Bose–Hubbard model on the simple cubic lattice at fixed chemical potential: moment bootstrap

Each site of the infinite simple cubic lattice holds any number of bosons, n = b†b. A site has 6 neighbours.
H = −Σ_⟨ij⟩ (b_i†b_j + h.c.) + 15 Σ n_i(n_i − 1) − 12 Σ n_i.
Bound e, the lowest energy per site over all particle numbers.

Bounds and proved ranges are rounded outwards (lower ends down, upper ends up). Gaps come from the rounded bounds.

For a first lower bound, dropping (b_i − b_j)†(b_i − b_j) ≥ 0 from every bond leaves 15n(n − 1) − 18n on each site. For n = 0, 1, 2, … this convex function starts 0, −18, −6, 36, so e ≥ −18.

Trial states give the upper bounds −12.100 from a mean-field product with ⟨n⟩ = 1.00 and |⟨b⟩| = 0.47; −12.190 from a product of clusters of 4 sites. A pair gas starts from n = 1 everywhere, with energy −12. Exciting a bond to the normalized first-order correction to its two sites costs Δ = 30, with matrix element τ = 2. Let ψ be the square root of a distribution that excites disjoint bonds with weight y² each, y = 0.064. As ψ ≥ 0 and no off-diagonal element of H is positive, other hops can be dropped, and a bond that is excited with probability w adds at most w(Δ − 2τ/y). The monomer–dimer recursion gives w ≥ 0.003920. With 3 bonds per site that adds at most −0.382, so e ≤ −12.382.

The bootstrap works with the moments of a large periodic lattice's ground state, which stays a ground state when averaged over the space group, complex conjugation and the global phase. Let 1 be a neighbour of site 0, and average over the choices. Then
e = −12⟨n⟩ + 15⟨b†²b²⟩ − 6⟨b₀†b₁⟩.
Minimizing this under constraints that the ground state obeys gives a lower bound. For any operators O, the matrix ⟨O†O′⟩ is positive (positivity), and ⟨[H, O]⟩ = 0 (stationarity). As no O can lower the energy, the matrix G(O, O′) = ½⟨O†[H, O′] + O′†[H, O]⟩ is positive too (stability). For example,
G(b, b) = 12⟨n⟩ − 30⟨b†²b²⟩ + 6⟨b₀†b₁⟩
G(b†, b†) = −12 + 48⟨n⟩ + 30⟨b†²b²⟩ − 6⟨b₀†b₁⟩
G(n, n) = 6⟨b₀†b₁⟩
G(b², b²) = −6⟨b†²b²⟩ − 60⟨b†³b³⟩ + 12⟨b₀†²b₀b₁⟩
G(b†b², b†b²) = −18⟨b†²b²⟩ − 78⟨b†³b³⟩ − 30⟨b†⁴b⁴⟩ + 12⟨b₀†²b₀b₁⟩ + 6⟨b₀†³b₀²b₁⟩
G(b†², b†²) = 12 + 384⟨n⟩ + 366⟨b†²b²⟩ + 60⟨b†³b³⟩ − 24⟨b₀†b₁⟩ − 12⟨b₀†²b₀b₁⟩
G(b, b†b²) = −18⟨b†²b²⟩ − 30⟨b†³b³⟩ + 6⟨b₀†²b₀b₁⟩

The first rung is positivity for the operators 1, b₀², b₀³, and b, b† and n on site 0 and its 6 neighbours. Later rungs add stationarity and stability, which grow with the moments in use, and these groups of operators with their adjoints (not counting any that the first rung has):
hops (12 operators): b_i†b_j, n_j on bonds at site 0
far (36 operators): b within two steps
cubics (62 operators): b_i, n_i b_i, n_i b_j, b_i†b_j² on the hops' bonds
pairs (25 operators): b_i², b_i b_j there
quartics (37 operators): b_i†²b_i², b_i†²b_i b_j, n_i n_j there
integers: ⟨O†(n₀ − m)(n₀ − m − 1)O′⟩ is positive, for m = 0…3 and O of degree 2 or less
Each dual certificate is checked in interval arithmetic. Its residual is controlled by a priori bounds ⟨b†ᵏbᵏ⟩ ≤ 1.6, 0.97, 0.32, 0.17, … for k = 1, 2, …, which follow from G(bᵏ, bᵏ) ≥ 0.

Each row keeps the earlier constraints. Where there was a choice, the first column shows the gap that each candidate would leave, and the best was taken. Gaps to −12.382 are relative to the size of the best trial state's retained hopping energy, which is 0.735.
gap if added | added | moments | largest matrix | e ≥ | gap | seconds (other candidates excluded)
– | first rung | 9 | 8 | −18.151 | 785% | 0.03
– | stationarity and stability | 15 | 8 | −18.151 | 785% | 0.03
hops 146%, far 785%, cubics 156%, pairs 785%, quartics 593%, integers 764% | hops | 58 | 20 | −13.454 | 146% | 0.09
far 146%, cubics 89%, pairs 136%, quartics 76%, integers 146% | quartics | 138 | 57 | −12.939 | 76% | 0.2
far 76%, cubics 63%, pairs 73%, integers 67% | cubics | 355 | 57 | −12.847 | 63% | 1
far 43%, pairs 62%, integers 62% | far | 495 | 57 | −12.696 | 43% | 4
pairs 40%, integers 39% | integers | 495 | 57 | −12.667 | 39% | 3
– | pairs | 495 | 57 | −12.661 | 38% | 4
The last rung has 46 stationarity equations. Its gap is 136% without stability, 89%* without quartics, 66% without cubics, 61% without far, 49% without hops, 40% without integers, 39% without pairs and 39% without stationarity. An asterisk means that the solver stalled short of the optimum, and the entry is the best that was certified with those constraints or some of them.

Some optimal moments of the first and last rungs follow. They are uncertified, and quantities at an optimum use their unrounded values. Extremizing a moment on the last rung, with the energy held below the best trial state's, proves a range for it. A dash marks a first-rung moment that isn't in e.
moment | first rung | last rung | proved range
⟨n⟩ | 1.100 | 1.002 | 0.956 to 1.050
⟨b†²b²⟩ | 0.11 | 0.09 | 0.02 to 0.16
⟨b₀†b₁⟩ | 1.10 | 0.33 | 0.11 to 0.42
⟨n₀n₁⟩ | – | 0.99 | 0.89 to 1.09
⟨b†³b³⟩ | – | 0.0019 | −0.0001 to 0.0050
At the last optimum, G(b, b†b²)² ≤ G(b, b) G(b†b², b†b²) reads 0.561² ≤ 11.3 × 0.521. The bounds leave open whether the density is exactly 1. In all, −12.661 ≤ e ≤ −12.382. Fitted to the last rung's moments, the operator A ≈ b₀ + 6.77n₀b₀ − 0.59 Σ_j b_j + 0.13n₀ Σ_j b_j − 0.46 Σ_j n_j b_j has ⟨A†A⟩ = 0.061 before rounding, against 1.0 for its first term alone, so its square is a nearly tight constraint.

With stationarity, stability, hops, quartics and cubics added, at other chemical potentials:
coefficient of Σ n | e ≥ | trial state's e | ⟨n⟩
3 | −0.70 | −0.50 | 0.19 to 0.51
−9/2 | −5.71 | −5.11 | 0.68 to 1.01
−39/2 | −20.69 | −20.10 | 0.98 to 1.37
−27 | −30.71 | −29.84 | 1.24 to 1.72